The spectral gap from a supersymmetric partner

(a) On the line let W = 3x³/2 + x|x| − x and H₋ = −d²/dx² + W² − W′. Its gap Δ is the slowest relaxation rate of the diffusion dX = −2W(X)dt + √2·dB. Bound Δ.
(b) As in (a), with W = 3x³/2 + x|x| − 3x/2.

Bounds are rounded outwards (lower ones down, upper ones up). Percentages come from the rounded numbers as printed.

(a) With Q = d/dx + W, H₋ = Q†Q annihilates the normalizable exp(−∫W). QQ† has the same spectrum without that zero, so Δ is the lowest level of H = QQ† = −d²/dx² + V, with V = W² + W′. V and its ground state are even, so only x > 0 is written. For x > 0, V = 9x⁶/4 + 3x⁵ − 2x⁴ − 2x³ + 11x²/2 + 2x − 1.

The Bakry–Émery bound Δ ≥ inf 2W′ says nothing, as 2W′ = 9x² + 4x − 2 gets down to about −2.0.

For real w(x), integrating ‖ψ′ + wψ‖² by parts gives H = A†A + U, with A = d/dx + w and U = V + w′ − w² (w(0) = 0 leaves no boundary term). As A†A ≥ 0, Δ ≥ inf U, and a number lies under U if the difference can be written with no negative term.

With w = ax, U = 9x⁶/4 + 3x⁵ − 2x⁴ − 2x³ + (11/2 − a²)x² + 2x + a − 1, and inf U is largest near a = 2.74. For w = 11x/4,
  w′ = 11/4 and w² = 121x²/16
  U = 9x⁶/4 + 3x⁵ − 2x⁴ − 2x³ − 33x²/16 + 2x + 7/4
  U − 27/16 = (x − 3/4)²(9x⁴/4 + 51x³/8 + 403x²/64 + 104x/27 + 1/9) + 13x³/1728 + 191x²/3072 ≥ 0
so Δ ≥ 27/16 > 1.687.

With w = kx³ + bx² + ax, U = (9/4 − k²)x⁶ + (3 − 2bk)x⁵ − (2ak + b² + 2)x⁴ − (2ab + 2)x³ + (−a² + 3k + 11/2)x² + (2b + 2)x + a − 1, and inf U is largest near a = 3.06, b = −1.24 and k = 1.38. For w = 13x³/10 − 6x²/5 + 61x/20,
  w′ = 39x²/10 − 12x/5 + 61/20 and w² = 169x⁶/100 − 78x⁵/25 + 937x⁴/100 − 183x³/25 + 3721x²/400
  U = 14x⁶/25 + 153x⁵/25 − 1137x⁴/100 + 133x³/25 + 39x²/400 − 2x/5 + 41/20
  U − 5113/2560 = (x − 3/4)²[(x − 1/4)²(14x²/25 + 181x/25 + 179/200) + (289/200)(x − 11/68)²] + 33x²/3200 + x/1280 ≥ 0
so Δ ≥ 5113/2560 > 1.997.

No orthogonality is needed for an upper bound on the partner. The state ψ = e^(−a²x²/2) has ⟨xⁿ⁺²⟩/⟨xⁿ⟩ = (n + 1)/(2a²) and ⟨x⟩ = 1/(√π·a), and kinetic energy a²/2. So ⟨H⟩ = a²/2 + 135/(32a⁶) + 6/(√π·a⁵) − 3/(2a⁴) − 2/(√π·a³) + 11/(4a²) + 2/(√π·a) − 1, which has a minimum near a = 1.75, and a = 7/4 gives Δ ≤ 49/32 + 17280/117649 + 6144/(16807√π) − 384/2401 − 128/(343√π) + 44/49 + 8/(7√π) − 1 < 2.057.

So 1.997 ≤ Δ ≤ 2.057, a gap of 2.9% of Δ itself. Numerically (uncertified) Δ ≈ 2.0384. On the same scale the lower bounds 1.687 and 1.997 miss it by 17% and 2.0%, and the upper by 0.91%.

(b) For x > 0, V = 9x⁶/4 + 3x⁵ − 7x⁴/2 − 3x³ + 27x²/4 + 2x − 3/2.

The Bakry–Émery bound Δ ≥ inf 2W′ says nothing, as 2W′ = 9x² + 4x − 3 gets down to about −3.0.

With w = ax, U = 9x⁶/4 + 3x⁵ − 7x⁴/2 − 3x³ + (27/4 − a²)x² + 2x + a − 3/2, and inf U is largest near a = 2.65. For w = 13x/5,
  w′ = 13/5 and w² = 169x²/25
  U = 9x⁶/4 + 3x⁵ − 7x⁴/2 − 3x³ − x²/100 + 2x + 11/10
  U − 11/10 = 9x⁶/4 + 3x⁵ − 7x⁴/2 − 3x³ − x²/100 + 2x = x(x − 4/5)²(9x³/4 + 33x²/5 + 281x/50 + 96/125) + x(x − 6/5)² + 11x²/500 + 214x/3125 ≥ 0
so Δ ≥ 11/10 = 1.1.

With w = bx² + ax, U = 9x⁶/4 + 3x⁵ − (b² + 7/2)x⁴ − (2ab + 3)x³ + (27/4 − a²)x² + (2b + 2)x + a − 3/2, and inf U is largest near a = 2.79 and b = −0.637. For w = 14x/5 − 3x²/5,
  w′ = 14/5 − 6x/5 and w² = 9x⁴/25 − 84x³/25 + 196x²/25
  U = 9x⁶/4 + 3x⁵ − 193x⁴/50 + 9x³/25 − 109x²/100 + 4x/5 + 13/10
  U − 32/25 = (x − 2/3)²(9x⁴/4 + 6x³ + 157x²/50 + 47x/25 + 43/2300) + (1/414)(x − 11/5)² ≥ 0
so Δ ≥ 32/25 = 1.28.

The state ψ = e^(−a²x²/2) has ⟨xⁿ⁺²⟩/⟨xⁿ⟩ = (n + 1)/(2a²) and ⟨x⟩ = 1/(√π·a), and kinetic energy a²/2. So ⟨H⟩ = a²/2 + 135/(32a⁶) + 6/(√π·a⁵) − 21/(8a⁴) − 3/(√π·a³) + 27/(8a²) + 2/(√π·a) − 3/2, which has a minimum near a = 1.71, and a = 5/3 gives Δ ≤ 25/18 + 19683/100000 + 1458/(3125√π) − 1701/5000 − 81/(125√π) + 243/200 + 6/(5√π) − 3/2 < 1.536.

So 1.280 ≤ Δ ≤ 1.536, a gap of 17% of Δ itself. Numerically (uncertified) Δ ≈ 1.5157. On the same scale the lower bounds 1.100 and 1.280 miss it by 27% and 16%, and the upper by 1.3%.